Ground state of 17 particles with the Riesz repulsion 1/r² on a cone

17 identical classical particles lie on the cone z = 2ρ, ρ ≤ 1 (ρ is the distance from the z axis). Each of the 136 pairs adds v = 1/r², with r the straight-line distance. Enclose the lowest energy E₀ over all configurations.

Bounds, including the cost of any other n, are rounded outwards (lower ones down, upper ones up) after allowing for numerical error, which can move even a round value. Gaps come from the printed bounds.

The tangent in r² at r = 1.82 gives v ≥ 0.60379 − 0.091142r² (rounded outwards). All points lie in a ball of squared radius 1.5625, so Σ_pairs r² ≤ 451.5625, and E₀ ≥ 40.9. A regular 17-gon at ρ = 1 has the distances 0.367, 0.722, 1.053, 1.347, 1.596, 1.79, 1.924, 1.991. Unrounded, they give v = 7.4044, 1.9158, 0.90210, 0.55082, 0.39257, 0.31199, 0.27024, 0.25215, so E₀ ≤ 205.

The best of 600 numerical descents (point group C2v), with its particles grouped by place on the meridian, and with distances and energies from the unrounded positions:
particles | ρ | z | azimuths φ (°) | nearest r | Σv within
1 | 0 | 0 | – | 0.697 | 0
2 | 0.312 | 0.623 | 0 180 | 0.623 | 2.575
4 | 0.631 | 1.262 | 48 132 228 312 | 0.8 | 6.325
10 | 1 | 2 | 0 36 72 108 144 180 216 252 288 324 | 0.615 | 41.254
Pairs between rows add 4.119 (1 with 2), 2.008 (1 with 3), 2.000 (1 with 4), 9.671 (2 with 3), 6.833 (2 with 4), 27.088 (3 with 4). The total, verified and rounded up, gives E₀ ≤ 101.873.

Let K(x, x′) = Σ_m K_m(s, s′) cos m(φ − φ′), s being the place on the meridian. If each K_m is a positive semidefinite form in a few functions of s, then Σ_ij K, with i = j included, is a sum of squares. Subtracting it and sharing the one-body terms among the pairs gives E₀ ≥ 136 min [v − 2K(x, x′) + W(x) + W(x′)] with W = −K(x, x)/16. With functions adapted to the trial configuration above, a semidefinite program picks K at sampled positions, and the minimum is then bounded rigorously on small cells that cover all positions. Its dual, the relaxed optimum, is a pair distribution that no configuration need have. The table gives its (uncertified) particle count and mean z in zones cut midway between the rows above. Gaps are relative to 17a|v′(a)| = 89.9, with a = 0.615 the median nearest distance.
functions for m = 0, 1, … | relaxed optimum | lower bound | gap | seconds
4 2 1 | 2.39 at ≈0, 0.43 at 0.8, 2.17 at 1.14, 12.01 at 2 | 72.4 | 33% | 6.4
6 3 2 1 1 | 1.21 at ≈0, 1.6 at 0.72, 3.05 at 1.19, 11.14 at 2 | 91.7 | 11% | 6.6
8 5 4 3 2 2 1 | 1.03 at ≈0, 1.95 at 0.63, 4.05 at 1.26, 9.97 at 2 | 100.52 | 1.5% | 6.3
10 8 7 6 4 4 3 2 1 1 | 1 at ≈0, 2 at 0.62, 4.43 at 1.28, 9.57 at 2 | 101.574 | 0.33% | 8.2
13 11 10 9 8 7 6 5 4 3 2 2 1 1 | 1 at ≈0, 2 at 0.62, 4.41 at 1.28, 9.59 at 2 | 101.598 | 0.31% | 13

A harmonic costs nothing on a thin ring where its own sum vanishes. On the trial's largest row, the unrounded angles give Σ_ij cos m(φ − φ′) = 0, 0.0004, 0, 0.003, 0, 0.01, 0, 0.01, 0, 99.93, 0, 0.02, 0 for m = 1 to 13. Of the best kernel's gap of 0.275 (with shares from unrounded values), 50% is the trial's Σ_ij K, led by m = 0 (36%), m = 8 (8%) and m = 6 (4%). Passing from sampled positions to whole cells loses 17%, and the rest is pairs above the minimum.

The number n of particles with z < 1.625 is 7 in the trial and 7.41 in the best kernel's relaxed optimum. Once n is fixed, pairs with two, one or no particles there can have separate minima. For n = 7 a new kernel gives 21 × 0.637418 + 70 × 0.755308 + 45 × 0.790373 ≥ 101.824. One more kernel is made for n = 0 to 6 together and one for n = 8 to 17 together (26 s in all), and each n takes the best bound from any kernel, the earlier ones included:
n | E, at least
0 to 4 | 107.740
5 | 105.632
6 | 103.548
7 | 101.824
8 | 101.965
9 | 103.276
10 to 17 | 104.616
Every ground state thus has n = 7, and any other n costs at least 0.092 more. In all, 101.824 ≤ E₀ ≤ 101.873, a gap of 0.055% against the tangent's 68%.